Density-matrix bounds for nitrosoallene (C₃H₃NO) as the C1–C2 bond stretches, (6e, 6o)

The model geometry is Cs, with these bond lengths in Å: C1–C2 1.29; C2–C3 1.32; C3–N 1.39; N–O 1.22; C1–H1, C1–H2 1.08; C3–H3 1.09. Angles: C1–C2–C3 180°, N–C3–C2 119°, O–N–C3 116°, H3–C3–C2 121°, H1–C1–C2 122°. Dihedrals: N–C3–C1–H1 −90°, O–N–C3–C2 180°, H3–C3–C1–H1 90°. From there C1–C2 is set to r = 1.1, 1.29, 1.5, 1.9, 2.2, 2.6 and 3.2 Å, the pieces moving rigidly. At each point H is the Coulomb Hamiltonian of 6 electrons in the 6 natural orbitals of a ¹A′ CASSCF/6-31G solution, with 15 inner orbitals (12 a′, 3 a″) kept full. This finite model is defined by its integrals in double precision, and its lower bounds say nothing about the continuum.

Orbitals at 1.29 Å (Cs labels; main atomic weights):
1 (a′): on N; N 2s 54%, N 2p 27%
2 (a′): σ(C1–C2); C1 2p 38%, C2 2p 31%
3 (a′): π(C1–C2); C1 2p 50%, C2 2p 48%
4 (a′): π*(C1–C2); C1 2p 50%, C2 2p 48%
5 (a′): σ*(C1–C2); C2 2s 34%, C1 2p 26%, C1 2s 23%
6 (a″): π*(N–O); N 2p 59%, O 2p 34%

E(r) is H's lowest singlet eigenvalue, in millihartree (mEh) from −244.387 hartree. The correlation energy will mean its depth below the restricted Hartree–Fock solution of H that is reached from Φ, the closed-shell determinant of these orbitals with most weight in that state. How do the lower bounds hold up along this path, and do MP2 or coupled cluster fall below them?

Energy bounds are rounded outwards (lower ones down, upper ones up), and MP2, CCSD and CCSD(T) energies towards E. The bounds' gaps, and the percentages that follow, come from the printed numbers, and are rounded up where marked ≤.

⟨H⟩ is linear in the one- and two-electron density matrices (the moments), so its minimum under conditions that every state obeys is a lower bound, here certified in interval arithmetic. The minimizing moments are called the optimum. With annihilators a, occupations n = a†a and their total N, ⟨B†B⟩ ≥ 0 for any linear combination B of monomials aa (D), a†a† (Q) or a†a (G). For aaa (T1) or a†aa (T2), the three-electron terms cancel in ⟨B†B + BB†⟩ ≥ 0. The moments are spin-invariant, and obey the sum rules ⟨X(N − 6)⟩ = ⟨XS_z⟩ = 0 for X = 1 or a†a.

Full CI gives the trial state Ψ (¹A′), which is numerically exact, so the gaps below are the lower bounds' own slack.
r | natural occupations | weight of Φ | correlation energy | E ≤
1.1 Å | 1.99 1.99 1.96 0.04 0.01 0.01 | 0.97 | 46.5 | 28.763
1.29 Å | 1.99 1.98 1.93 0.07 0.02 0.01 | 0.95 | 61.6 | −61.117
1.5 Å | 1.99 1.97 1.87 0.13 0.03 0.01 | 0.92 | 82.3 | −36.865
1.9 Å | 1.99 1.92 1.68 0.32 0.09 0.01 | 0.80 | 132 | 78.888
2.2 Å | 1.99 1.82 1.47 0.53 0.19 0.01 | 0.66 | 166 | 147.117
2.6 Å | 1.99 1.57 1.21 0.78 0.43 0.01 | 0.45 | 117 | 196.679
3.2 Å | 1.99 1.24 1.05 0.95 0.77 0.01 | 0.27 | 56.5 | 217.852

Lower bounds, with each gap as a share of the correlation energy:
r | DQ | DQG | DQG+T1 | DQG+T1+T2
1.1 Å | −36.9 (141%) | 27.931 (1.8%) | 28.593 (0.37%) | 28.761 (≤ 0.0044%)
1.29 Å | −164.3 (168%) | −62.564 (2.3%) | −61.484 (0.60%) | −61.121 (0.0065%)
1.5 Å | −224.0 (227%) | −39.55 (3.3%) | −37.593 (0.88%) | −36.936 (0.086%)
1.9 Å | −408 (369%) | 72.97 (4.5%) | 77.475 (1.1%) | 78.462 (0.32%)
2.2 Å | −476 (375%) | 141.18 (3.6%) | 145.611 (0.91%) | 146.617 (0.30%)
2.6 Å | −509 (603%) | 191.00 (4.9%) | 195.442 (1.1%) | 196.383 (0.25%)
3.2 Å | −521 (1308%) | 215.59 (4.0%) | 217.574 (0.49%) | 217.780 (0.13%)
mean seconds | 0.05 | 0.1 | 0.2 | 0.9

Next is the DQG optimum, uncertified. An eigenvalue is the least value of a condition's mean square over B with coefficients of norm 1 (– if above −10⁻⁵).
r | DQG gap | largest difference from Ψ's occupations | T1 eigenvalue | T2 eigenvalue | gap closed by T1
1.1 Å | 0.832 | 0.0017 | −0.00088 | −0.0013 | 80%
1.29 Å | 1.447 | 0.0040 | −0.0017 | −0.0024 | 75%
1.5 Å | 2.685 | 0.0090 | −0.0039 | −0.0057 | 73%
1.9 Å | 5.918 | 0.0085 | −0.013 | −0.020 | 76%
2.2 Å | 5.937 | 0.030 | −0.017 | −0.028 | 75%
2.6 Å | 5.679 | 0.031 | −0.037 | −0.058 | 78%
3.2 Å | 2.262 | 0.066 | −0.055 | −0.086 | 88%

At 1.29 Å, Ψ has the leading weights |222000⟩ 0.951, |220200⟩ 0.031, |211110⟩ 0.0091 (digits are occupations of that point's natural orbitals, in order). The DQG optimum violates T2, for example on orbitals 2 [σ(C1–C2)], 3 [π(C1–C2)] and 5 [σ*(C1–C2)]. Take B₁ = a†₅↓a₃↑a₂↑ and B₂ = a†₃↓a₅↑a₂↑ (braces are anticommutators).
rounded mean of | Ψ | DQG
{B₁†, B₁} = n₂↑n₃↑(1−n₅↓) + (1−n₂↑)(1−n₃↑)n₅↓ = n₅↓ + n₂↑n₃↑ − n₂↑n₅↓ − n₃↑n₅↓ | 0.9567 | 0.9552
{B₂†, B₂} = n₂↑(1−n₃↓)n₅↑ + (1−n₂↑)n₃↓(1−n₅↑) | 0.0004 | −0.0002
{B₁†, B₂} = −[n₂↑ + (1−n₂↑)]a†₃↑a†₃↓a₅↓a₅↑ = −a†₃↑a†₃↓a₅↓a₅↑ | 0.0160 | 0.0230
The last column's −0.0002 for B₂ is already impossible, and the cross term makes it worse. For B = B₁ − 24B₂, ⟨B†B + BB†⟩ = 0.9552 − 576×0.0002 − 48×0.0230 = −0.2640, against 0.4191 in Ψ. Alone, this 2×2 block gives E ≥ −62.528, closing 2.5% of the gap.

That optimum also violates T1, for example on orbitals 3 [π(C1–C2)], 4 [π*(C1–C2)] and 5 [σ*(C1–C2)]. Take B₁ = a₅↓a₅↑a₃↑ and B₂ = a₄↓a₄↑a₃↑.
rounded mean of | Ψ | DQG
{B₁†, B₁} = n₃↑n₅↑n₅↓ + (1−n₃↑)(1−n₅↑)(1−n₅↓) = 1 − n₃↑ − n₅↑ − n₅↓ + n₃↑n₅↑ + n₃↑n₅↓ + n₅↑n₅↓ | 0.0337 | 0.0355
{B₂†, B₂} = n₃↑n₄↑n₄↓ + (1−n₃↑)(1−n₄↑)(1−n₄↓) | 0.0004 | −0.0001
{B₁†, B₂} = [n₃↑ + (1−n₃↑)]a†₅↑a†₅↓a₄↓a₄↑ = a†₅↑a†₅↓a₄↓a₄↑ | 0.0034 | 0.0043
The last column's −0.0001 for B₂ is already impossible, and the cross term makes it worse. For B = B₁ − 5B₂, ⟨B†B + BB†⟩ = 0.0355 − 25×0.0001 − 10×0.0043 = −0.0100, against 0.0097 in Ψ. Alone, this 2×2 block gives E ≥ −62.539, closing 1.7% of the gap.

At 2.2 Å, where the DQG gap is largest in mEh, Ψ has the leading weights |222000⟩ 0.663, |220200⟩ 0.206, |211110⟩ 0.065. The DQG optimum violates T1, for example on orbitals 2 [σ(C1–C2)], 3 [π(C1–C2)], 4 [π*(C1–C2)] and 5 [σ*(C1–C2)]. Take B₁ = a₅↑a₄↓a₃↑ and B₂ = a₅↓a₅↑a₂↑.
rounded mean of | Ψ | DQG
{B₁†, B₁} = n₃↑n₄↓n₅↑ + (1−n₃↑)(1−n₄↓)(1−n₅↑) = 1 − n₃↑ − n₄↓ − n₅↑ + n₃↑n₄↓ + n₃↑n₅↑ + n₄↓n₅↑ | 0.028 | 0.034
{B₂†, B₂} = n₂↑n₅↑n₅↓ + (1−n₂↑)(1−n₅↑)(1−n₅↓) | 0.003 | −0.002
{B₁†, B₂} = −[n₅↑ + (1−n₅↑)]a†₃↑a†₄↓a₅↓a₂↑ = −a†₃↑a†₄↓a₅↓a₂↑ | −0.008 | −0.016
The last column's −0.002 for B₂ is already impossible, and the cross term makes it worse. For B = B₁ + 2B₂, ⟨B†B + BB†⟩ = 0.034 − 4×0.002 − 4×0.016 = −0.038, against 0.008 in Ψ. Alone, this 2×2 block gives E ≥ 142.15, closing 16% of the gap.

That optimum also violates T2, for example on orbitals 2 [σ(C1–C2)], 3 [π(C1–C2)], 4 [π*(C1–C2)] and 5 [σ*(C1–C2)]. Take B₁ = a†₂↓a₄↑a₂↑ and B₂ = a†₃↓a₅↑a₂↑.
rounded mean of | Ψ | DQG
{B₁†, B₁} = n₂↑(1−n₂↓)n₄↑ + (1−n₂↑)n₂↓(1−n₄↑) = n₂↓ − n₂↑n₂↓ + n₂↑n₄↑ − n₂↓n₄↑ | 0.028 | 0.033
{B₂†, B₂} = n₂↑(1−n₃↓)n₅↑ + (1−n₂↑)n₃↓(1−n₅↑) | 0.003 | −0.003
{B₁†, B₂} = −[n₂↑ + (1−n₂↑)]a†₃↓a†₄↑a₅↑a₂↓ = −a†₃↓a†₄↑a₅↑a₂↓ | −0.008 | −0.016
The last column's −0.003 for B₂ is already impossible, and the cross term makes it worse. For B = B₁ + 2B₂, ⟨B†B + BB†⟩ = 0.033 − 4×0.003 − 4×0.016 = −0.043, against 0.008 in Ψ. Alone, this 2×2 block gives E ≥ 141.96, closing 13% of the gap.

At 3.2 Å, Ψ has the leading weights |222000⟩ 0.272, |211110⟩ 0.228, |220200⟩ 0.228. The DQG optimum violates T1, for example on orbitals 2 [σ(C1–C2)], 3 [π(C1–C2)], 4 [π*(C1–C2)] and 5 [σ*(C1–C2)]. Take B₁ = a₄↓a₄↑a₂↑ and B₂ = a₅↓a₄↑a₃↑.
rounded mean of | Ψ | DQG
{B₁†, B₁} = n₂↑n₄↑n₄↓ + (1−n₂↑)(1−n₄↑)(1−n₄↓) = 1 − n₂↑ − n₄↑ − n₄↓ + n₂↑n₄↑ + n₂↑n₄↓ + n₄↑n₄↓ | 0.368 | 0.487
{B₂†, B₂} = n₃↑n₄↑n₅↓ + (1−n₃↑)(1−n₄↑)(1−n₅↓) | 0.153 | 0.045
{B₁†, B₂} = [n₄↑ + (1−n₄↑)]a†₂↑a†₄↓a₅↓a₃↑ = a†₂↑a†₄↓a₅↓a₃↑ | −0.235 | −0.194
In the last column the cross term's size exceeds the Cauchy–Schwarz limit √(0.487×0.045) = 0.148. For B = B₁ + 2B₂, ⟨B†B + BB†⟩ = 0.487 + 4×0.045 − 4×0.194 = −0.109, against 0.040 in Ψ. Alone, this 2×2 block, the better of two tried, gives E ≥ 215.75, closing 7.1% of the gap.

MP2, CCSD (iterated from the CISD amplitudes) and CCSD(T) are floating-point values for the same H, on the restricted Hartree–Fock solution that Φ relaxes to. A value below a lower bound is marked with the first rung that shows it. A – means that the method was not run, the reference being too poor, or did not converge. Unmarked values lie above E.
r | HOMO–LUMO gap (hartree) | MP2 | CCSD | CCSD(T)
1.1 Å | 0.69 | 41.1 | 28.803 | 28.802
1.29 Å | 0.62 | −44.6 | −60.976 | −60.980
1.5 Å | 0.54 | −14.8 | −36.42 | −36.44
1.9 Å | 0.38 | 116.6 | 81.3 | 79.97
2.2 Å | 0.32 | 244.8 | 158.2 | 130.5 < DQG
2.6 Å | 0.38 | 303.2 | – | –
3.2 Å | 0.42 | 265.0 | – | –
CCSD(T) is below this H's exact energy at 2.2 Å, by at least 146.617 − 130.5 = 16.117 mEh (9.7% of the correlation energy).

One point's lower bound and another's upper bound enclose E(3.2 Å) − E(1.29 Å), which the trial energies put at 278.969.
conditions | at least | at most | width over that
DQG | 215.59 − (−61.117) = 276.707 | 217.852 − (−62.564) = 280.416 | 1.3%
DQG+T1 | 217.574 − (−61.117) = 278.691 | 217.852 − (−61.484) = 279.336 | 0.23%
DQG+T1+T2 | 217.780 − (−61.117) = 278.897 | 217.852 − (−61.121) = 278.973 | 0.027%
DQG proves that 1.29 Å is the lowest of these points in this orbital space, whereas DQ cannot rule out 1.5 Å, 1.9 Å, 2.2 Å, 2.6 Å or 3.2 Å.